The Neumann gap of a polyomino of 15 squares

· · · · · A ·
· · · B C D ·
· · E F G H I
· J K · L · ·
M N · · O · ·

With ∂ψ/∂n = 0 on the boundary of these 15 unit squares, the continuum −∇² has λ₁ = 0. Bound λ₂. How good are the upper bounds from its area and moments?

Bounds are rounded outwards (lower ones down, upper ones up). Widths and ratios come from the printed bounds.

Let m be the mean of ψ on a square. Over adjacent pairs, Σ(m − m′)² ≤ ∫|∇ψ|², and the variance within the squares is at most ∫|∇ψ|²/π². Adding the variances between and within them gives 1/λ₂ ≤ 1/a + 1/π², where a is the gap of the squares' graph Laplacian.

Dropping CG and DH leaves a tree. Join every pair of squares by its path. By Cauchy–Schwarz, 15/a is at most the largest total length of the paths through one link.

link | smaller side | sizes | each side's summed distances to it | total length
EF | EJKMN | 5, 10 | 10, 21 | 5×10 + 10×10 + 5×21 = 255
FG | GHILO | 5, 10 | 6, 25 | 5×10 + 10×6 + 5×25 = 235
EK | JKMN | 4, 11 | 6, 31 | 4×11 + 11×6 + 4×31 = 234
BF | ABCD | 4, 11 | 6, 26 | 4×11 + 11×6 + 4×26 = 214
JK | JMN | 3, 12 | 3, 42 | 3×12 + 12×3 + 3×42 = 198
BC | ACD | 3, 12 | 3, 37 | 3×12 + 12×3 + 3×37 = 183
JN | MN | 2, 13 | 1, 54 | 2×13 + 13×1 + 2×54 = 147
CD | AD | 2, 13 | 1, 49 | 2×13 + 13×1 + 2×49 = 137
GH | HI | 2, 13 | 1, 38 | 2×13 + 13×1 + 2×38 = 115
GL | LO | 2, 13 | 1, 38 | 2×13 + 13×1 + 2×38 = 115
MN | M | 1, 14 | 0, 67 | 14 + 67 = 81
AD | A | 1, 14 | 0, 62 | 14 + 62 = 76
HI | I | 1, 14 | 0, 51 | 14 + 51 = 65
LO | O | 1, 14 | 0, 51 | 14 + 51 = 65

So a ≥ 1/17 and λ₂ ≥ 0.0584. The full Laplacian has the diagonal (1, 2, 3, 3, 2, 3, 4, 3, 1, 2, 2, 2, 1, 2, 1). With 0.0927 taken off it, the pivots are 0.907, 1.91, 2.38, 1.39, 1.91, 1.71, 2.39, 1.32, 0.152, 1.91, 0.271, −3.24, 0.907, 0.249, 0.0011. Only L's is negative, so a > 0.0927 and λ₂ ≥ 0.0918. From above, try a bilinear ψ with these corner values:

  ·   ·   ·   ·   · −11 −11   ·
  ·   ·   ·  −4  −5 −10 −11   ·
  ·   ·   7   1  −5  −9 −11 −12
  ·  18  13   7  −6  −9 −12 −12
 24  21  18  13 −10 −10   ·   ·
 24  23  22   · −11 −11   ·   ·

Summed from A to O, ∫|∇ψ|² = (4 + 136 + 124 + 16 + 432 + 628 + 76 + 40 + 4 + 196 + 364 + 60 + 34 + 82 + 6)/6 = 367, ∫ψ² = (4162 + 442 + 1954 + 3790 + 1980 + 322 + 1930 + 3802 + 4972 + 11122 + 6034 + 2784 + 19060 + 15916 + 3972)/36 = 4569/2 and ∫ψ = 1/2. Without its mean, ψ gives λ₂ ≤ 0.161. On triangles of diameter h, Crouzeix–Raviart elements with Liu's correction, and conforming linear ones, give these lower and upper bounds:

h | edges | lower | upper | width/upper | time
1 | 104 | 0.113 | 0.162 | 30% | 6 ms
1/2 | 388 | 0.124 | 0.144 | 14% | 10 ms
1/4 | 1496 | 0.1293 | 0.1369 | 5.6% | 20 ms
1/8 | 5872 | 0.1313 | 0.1344 | 2.3% | 0.2 s (also bounding λ₃ to λ₆)

From the picture's lower left corner, the centroid is (113/30, 67/30), the variances of x and y are 2651/900 and 1331/900, and their covariance is 271/225. So 2x + y, less its mean, gives λ₂ ≤ 0.277, which is 2.1 times the table's 0.1344. The disc of equal area (Szegő–Weinberger) gives 1.8412²π/15 ≤ 0.711, or 5.3 times.